The best order of 7 unequal screened charges in a linear harmonic trap

7 classical particles move on the x axis: 3 of kind A (charge q = 1, trap energy 0.5x² − 0.5x), 2 of kind B (charge q = 2, trap energy x² − 0.4x) and 2 of kind C (charge q = 4, trap energy 2x² − 0.4x). A pair at distance r adds qq′ exp(−r)/r. Find the order in the ground state, and enclose its energy E₀.

Bounds, including the cost of other orders, are rounded outwards (lower ones down, upper ones up), and the closest rival's energy down and its slack up. Percentages come from the printed bounds.

In a fixed order each pair energy is convex in x′ − x, so it lies above its tangent at trial positions, a constant force qq′ e⁻ʳ(1 + r)/r². The particles then decouple. With G the net force on one from the others and the linear term, minimizing kx²/2 − Gx, where k = q, gives E ≥ E_trial − Σ (kx − G)²/(2k) for that whole order. Take BCCBAAA at −2.1, −0.94, 0.26, 1.24, 1.92, 2.49, 3.16. For each later particle, a row gives the distance, the pair energy and the force on that particle.
B₁ | 1.16, 2.162, 4.0257 | 2.36, 0.3201, 0.4557 | 3.34, 0.0424, 0.0551 | 4.02, 0.0089, 0.0112 | 4.59, 0.0044, 0.0054 | 5.26, 0.002, 0.0024
C₂ | 1.2, 4.0159, 7.3625 | 2.18, 0.4148, 0.6051 | 2.86, 0.0801, 0.1081 | 3.43, 0.0378, 0.0488 | 4.1, 0.0162, 0.0201
C₃ | 0.98, 3.0638, 6.1901 | 1.66, 0.4582, 0.7342 | 2.23, 0.1929, 0.2794 | 2.9, 0.0759, 0.1021
B₄ | 0.68, 1.49, 3.6813 | 1.25, 0.4584, 0.8251 | 1.92, 0.1527, 0.2323
A₅ | 0.57, 0.9921, 2.7328 | 1.24, 0.2334, 0.4216
A₆ | 0.67, 0.7637, 1.9037
particle | G | kx | slack
B₁ | −4.1555 | −4.2 | 0.000495
C₂ | −3.7189 | −3.76 | 0.000211
C₃ | 0.9124 | 1.04 | 0.00204
B₄ | 2.5116 | 2.48 | 0.000250
A₅ | 1.8804 | 1.92 | 0.000784
A₆ | 2.4878 | 2.49 | 2.42×10⁻⁶
A₇ | 3.1822 | 3.16 | 0.000246
The rows' pair energies sum to 2.5398 + 4.5648 + 3.7908 + 2.1011 + 1.2255 + 0.7637, and the trap adds 14.6171. The minimum for BCCBAAA is therefore in [29.5987, 29.6028].

trial for BCCBAAA | lower | upper | gap/E₀
equal spacing 0.9 from −1.8, matched to the equilibrium | 4 | 33 | 98%
equilibrium rounded to 0.1 | 28.1 | 29.7 | 5.4%
equilibrium rounded to 0.01 | 29.5987 | 29.6028 | 0.014%
equilibrium rounded to 0.001 | 29.60227 | 29.60240 | 0.00044%

The closest rival, BBCCAAA, taken at −2.2, −1.3, −0.3, 0.9, 1.8, 2.4, 3.1, has the unbalanced forces −0.149, 0.28, 0.553, −0.197, 0.099, −0.033, −0.153, so it can't go below its energy less its slack, 29.932 − 0.086 = 29.846. Certifying all 210 orders at their equilibria, in interval arithmetic, took 0.4 s. The table has the lowest 14 and the highest two.
rank | order | spacings | E, at least
1 | BCCBAAA | 1.16, 1.20, 0.98, 0.68, 0.57, 0.67 | 29.60238
2 | BBCCAAA | 0.92, 1.00, 1.18, 0.90, 0.59, 0.68 | 29.917
3 | BCCABAA | 1.16, 1.19, 0.82, 0.64, 0.73, 0.68 | 29.942
4 | BCBCAAA | 1.15, 0.97, 0.95, 0.89, 0.59, 0.68 | 29.995
5 | CCBBAAA | 1.27, 0.95, 0.76, 0.67, 0.57, 0.67 | 30.115
6 | CBCBAAA | 1.04, 0.96, 0.97, 0.68, 0.57, 0.67 | 30.186
7 | BCACBAA | 1.15, 0.82, 0.79, 1.01, 0.75, 0.69 | 30.463
8 | BCCAABA | 1.16, 1.19, 0.81, 0.50, 0.65, 0.87 | 30.472
9 | CCBABAA | 1.27, 0.95, 0.61, 0.62, 0.72, 0.68 | 30.501
10 | CBCABAA | 1.04, 0.96, 0.81, 0.64, 0.73, 0.68 | 30.528
11 | ACCBBAA | 1.06, 1.21, 0.96, 0.79, 0.74, 0.68 | 30.587
12 | ABCCBAA | 0.83, 1.04, 1.17, 1.02, 0.75, 0.69 | 30.596
13 | BACCBAA | 0.76, 0.85, 1.17, 1.02, 0.75, 0.69 | 30.62
14 | CBBCAAA | 1.02, 0.75, 0.94, 0.89, 0.58, 0.68 | 30.66
209 | BAAABCC | 0.71, 0.49, 0.46, 0.56, 0.90, 1.24 | 36.24
210 | CAAABBC | 0.83, 0.46, 0.44, 0.55, 0.71, 0.98 | 36.32
The first equilibrium's energy is at most 29.60239. So 29.60238 ≤ E₀ ≤ 29.60239, and the ground state is BCCBAAA. Any other order costs at least 0.31 more, about 1.0% of E₀.